The saturation field of a Heisenberg magnet on the infinite Shastry–Sutherland lattice

Site i has spin sᵢ and spin vector Sᵢ (ħ = 1), for which its name also stands. Letters name the sites of a cell, subscripts give the cell's coordinates, and H is the sum of h over all translations. When −BΣᵢ Sᵢᶻ is added, the fully polarized state is a ground state exactly when B ≥ B*. Enclose B* for
  (a) h = 2a₀₀·b₀₀ + 2c₀₀·d₀₀ + 2a₀₀·c₀₀ + 2b₀₀·d₀₀ + 2a₁₀·b₀₀ + 2c₁₀·d₀₀ + 2a₀₁·c₀₀ + 2b₀₁·d₀₀ + a₀₀·d₀₀ + b₀₁·c₁₀, with all spins 1/2
  (b) h = a₀₀·b₀₀ + c₀₀·d₀₀ + a₀₀·c₀₀ + b₀₀·d₀₀ + a₁₀·b₀₀ + c₁₀·d₀₀ + a₀₁·c₀₀ + b₀₁·d₀₀ + a₀₀·d₀₀ + b₀₁·c₁₀, with all spins 3/2
  (c) h = a₀₀·b₀₀ + c₀₀·d₀₀ + a₀₀·c₀₀ + b₀₀·d₀₀ + a₁₀·b₀₀ + c₁₀·d₀₀ + a₀₁·c₀₀ + b₀₁·d₀₀ + a₀₀·d₀₀ + b₀₁·c₁₀, with all spins 1/2
  (d) h = a₀₀·b₀₀ + c₀₀·d₀₀ + a₀₀·c₀₀ + b₀₀·d₀₀ + a₁₀·b₀₀ + c₁₀·d₀₀ + a₀₁·c₀₀ + b₀₁·d₀₀ + 2a₀₀·d₀₀ + 2b₀₁·c₁₀, with all spins 1/2

Bounds are rounded outwards (lower ones down, upper ones up). Percentages come from the rounded numbers as printed.

(a) Put nᵢ = sᵢ − Sᵢᶻ ≥ 0 and let J be the couplings. Counted from the polarized state, the energy is Σ Jnᵢnⱼ + Σ (B − Σⱼ Jsⱼ)nᵢ plus the transverse exchange. With |A|² = A†A, that exchange is the cross part of W/2, where
  W = 2|a₀₀⁺ + b₀₀⁺|² + 2|b₀₀⁺ + d₀₀⁺|² + 2|b₀₀⁺ + a₁₀⁺|² + 2|c₀₀⁺ + a₀₁⁺|² + |a₀₀⁺ + 2c₀₀⁺ + d₀₀⁺|² + |2d₀₀⁺ + c₁₀⁺ + b₀₁⁺|² + translates.
The rest of W is Σ κᵢSᵢ⁻Sᵢ⁺, and Sᵢ⁻Sᵢ⁺ = nᵢ(2sᵢ + 1 − nᵢ) ≤ 2sᵢnᵢ. Both W and Σ Jnᵢnⱼ are nonnegative and can be dropped. So no number of flips lowers the energy once B ≥ Σⱼ Jsⱼ + κᵢsᵢ at every site:
site | Σⱼ Jsⱼ | κᵢ | field
a | 9/2 | 2 + 2 + 2 + 1 = 7 | 8
b | 9/2 | 2 + 2 + 2 + 1 = 7 | 8
c | 9/2 | 2 + 4 + 1 = 7 | 8
d | 9/2 | 2 + 1 + 4 = 7 | 8
So B* ≤ 8.

One magnon, made by Σ uᵢSᵢ⁻, lowers the energy if B < Σ Jsᵢsⱼ(uᵢ − uⱼ)²/Σ sᵢuᵢ². With u = (1, −1, −1, 1) in every cell,
  B* ≥ [4·2²]/[2·1²] = 8. The bounds meet, so B* = 8.

(b) Now
  W = (1/2)|a₀₀⁺ + 2b₀₀⁺ + d₀₀⁺|² + (1/2)|a₀₀⁺ + 2c₀₀⁺ + d₀₀⁺|² + (1/2)|c₁₀⁺ + b₀₁⁺ + 2a₁₁⁺|² + (1/2)|2d₀₀⁺ + c₁₀⁺ + b₀₁⁺|² + translates.
It is enough that B reach these fields:
site | Σⱼ Jsⱼ | κᵢ | field
a | 15/2 | 1/2 + 1/2 + 2 = 3 | 12
b | 15/2 | 2 + 1/2 + 1/2 = 3 | 12
c | 15/2 | 2 + 1/2 + 1/2 = 3 | 12
d | 15/2 | 1/2 + 1/2 + 2 = 3 | 12
So B* ≤ 12.

With u = (1, −1, −1, 1) in every cell,
  B* ≥ [18·2²]/[6·1²] = 12. The bounds meet, so B* = 12.

(c) Now
  W = (1/2)|a₀₀⁺ + 2b₀₀⁺ + d₀₀⁺|² + (1/2)|a₀₀⁺ + 2c₀₀⁺ + d₀₀⁺|² + (1/2)|c₁₀⁺ + b₀₁⁺ + 2a₁₁⁺|² + (1/2)|2d₀₀⁺ + c₁₀⁺ + b₀₁⁺|² + translates.
It is enough that B reach these fields:
site | Σⱼ Jsⱼ | κᵢ | field
a | 5/2 | 1/2 + 1/2 + 2 = 3 | 4
b | 5/2 | 2 + 1/2 + 1/2 = 3 | 4
c | 5/2 | 2 + 1/2 + 1/2 = 3 | 4
d | 5/2 | 1/2 + 1/2 + 2 = 3 | 4
So B* ≤ 4.

With u = (1, −1, −1, 1) in every cell,
  B* ≥ [2·2²]/[2·1²] = 4. The bounds meet, so B* = 4.

(d) Now
  W = |a₀₀⁺ + b₀₀⁺ + d₀₀⁺|² + |a₀₀⁺ + c₀₀⁺ + d₀₀⁺|² + |c₁₀⁺ + b₀₁⁺ + a₁₁⁺|² + |d₀₀⁺ + c₁₀⁺ + b₀₁⁺|² + translates.
It is enough that B reach these fields:
site | Σⱼ Jsⱼ | κᵢ | field
a | 3 | 1 + 1 + 1 = 3 | 9/2
b | 3 | 1 + 1 + 1 = 3 | 9/2
c | 3 | 1 + 1 + 1 = 3 | 9/2
d | 3 | 1 + 1 + 1 = 3 | 9/2
So B* ≤ 9/2.

With u = (0, 2, 3, −2), changing sign from cell to cell along y,
  B* ≥ [2² + 5² + (1/2)·3² + (1/4)·4²]/[2² + (1/2)·3²] = 75/17 ≥ 4.4117.

Hence 4.4117 ≤ B* ≤ 4.5, a gap of 2.0% of the lower bound.